The mixture A₂B₂ in a three-dimensional trap, with Gaussian forces

Two bosons A of mass 3 and two bosons B of mass 1 move in ℝ³, each with p²/2m + ½mx² (ħ = ω = 1). A pair at distance r has V = 0 for AA, V = −0.5 exp(−r²) for AB and V = 0.5 exp(−r²) for BB. E is the ground-state energy.

Bounds, including those on the pairs' levels, are rounded outwards (lower ones down, upper ones up). The gap and percentages come from the printed numbers.

The total mass is 6 + 2 = 8. Post's identity makes H − 3/2 a sum of pair terms ½wp² + ½kr² + V, with k = mm′/8 and w = (m + m′)²/(8mm′). Bazley's projection certifies their levels.
pair | number | k | w | √(wk) | first order | level ≥
AA | 1 | 9/8 | 1/2 | 0.7500 | 1.1250 + 0 | 1.1250
AB | 4 | 3/8 | 2/3 | 0.5000 | 0.7500 − 0.1403 | 0.5972
BB | 1 | 1/8 | 1/2 | 0.2500 | 0.3750 + 0.0962 | 0.4553
So E ≥ 1.5 + 1.1250 + 4 × 0.5972 + 0.4553 = 5.4691.

The internal kinetic energy of A₂ and B₂ can be reshared, since any normalized mix of pᵢ − P/N, pⱼ − P′/N′ and two species' relative momentum is conjugate to r, with P and P′ their total momenta. A share s from N bosons of total mass M gives like pairs w = 4s/M, and n unlike pairs √w = Σ√(s(N − 1)²/Mn) + √((M + M′)²/8MM′n). A gives 0.69 (was 3/4) to AA and 0.31 (was 1/4) to AB; B gives 0.88 (was 3/4) to AB and 0.12 (was 1/4) to BB (0.25 s to optimize).
pair | w, rounded down | √(wk) | first order | level ≥
AA | 0.69 × 2/3 ≥ 0.46000 | 0.71937 | 1.0791 + 0 | 1.0790
AB | [√(0.31 × 1/24) + √(0.88 × 1/8) + √(1/6)]² ≥ 0.72856 | 0.52269 | 0.7840 − 0.1350 | 0.6373
BB | 0.12 × 2 ≥ 0.24000 | 0.1732 | 0.2598 + 0.1357 | 0.3645
Now E ≥ 1.5 + 1.0790 + 4 × 0.6373 + 0.3645 = 5.4927.

From above take exp(−½Σar²), with a = 1.1 for AA, 0.44 for AB and 0.094 for BB. A pair has ⟨r²⟩ = (3/2)R and ⟨exp(−r²)⟩ = (1 + R)^(−3/2), where R is its resistance in a network of conductances a. Modes within A have stiffness 2 × 1.1 + 2 × 0.44 = 3.08 and within B have stiffness 2 × 0.44 + 2 × 0.094 = 1.068. Energies are rounded up.
pair | R | (3/4)a(1/m + 1/m′) | (3/4)kR | ⟨V⟩ | all such pairs
AA | 2/3.08 ≈ 0.64935 | 0.55000 | 0.54789 | 0 | 1.09789
AB | (1/2)/3.08 + (1/2)/1.068 + 1/1.760 ≈ 1.19868 | 0.44000 | 0.33713 | −0.15336 | 2.49508
BB | 2/1.068 ≈ 1.8727 | 0.14100 | 0.17557 | 0.10270 | 0.41927
With the centre of mass, E ≤ 5.5123.

So 5.4927 ≤ E ≤ 5.5123. The gap 0.0196 is 2.7% of the trial state's Σ|⟨V⟩| = 0.716, and resharing closed 55% of Post's. Gaussians of the unrounded widths overshoot the reshared levels by totals of 0.0002 for AA, 0.0093 for AB and 0.0099 for BB, leaving 0.0002 for the trial state's extra kinetic energy and rounding. Attraction wins, as E is below the free 6.

Changing only AB gives:
V for AB | A's share to AB | Post | reshared | upper
0.5 exp(−r²) | 0.2 | 6.593 | 6.596 | 6.615
−0.25 exp(−r²) | 0.28 | 5.787 | 5.799 | 5.811
−exp(−r²) | 0.387 | 4.757 | 4.821 | 4.864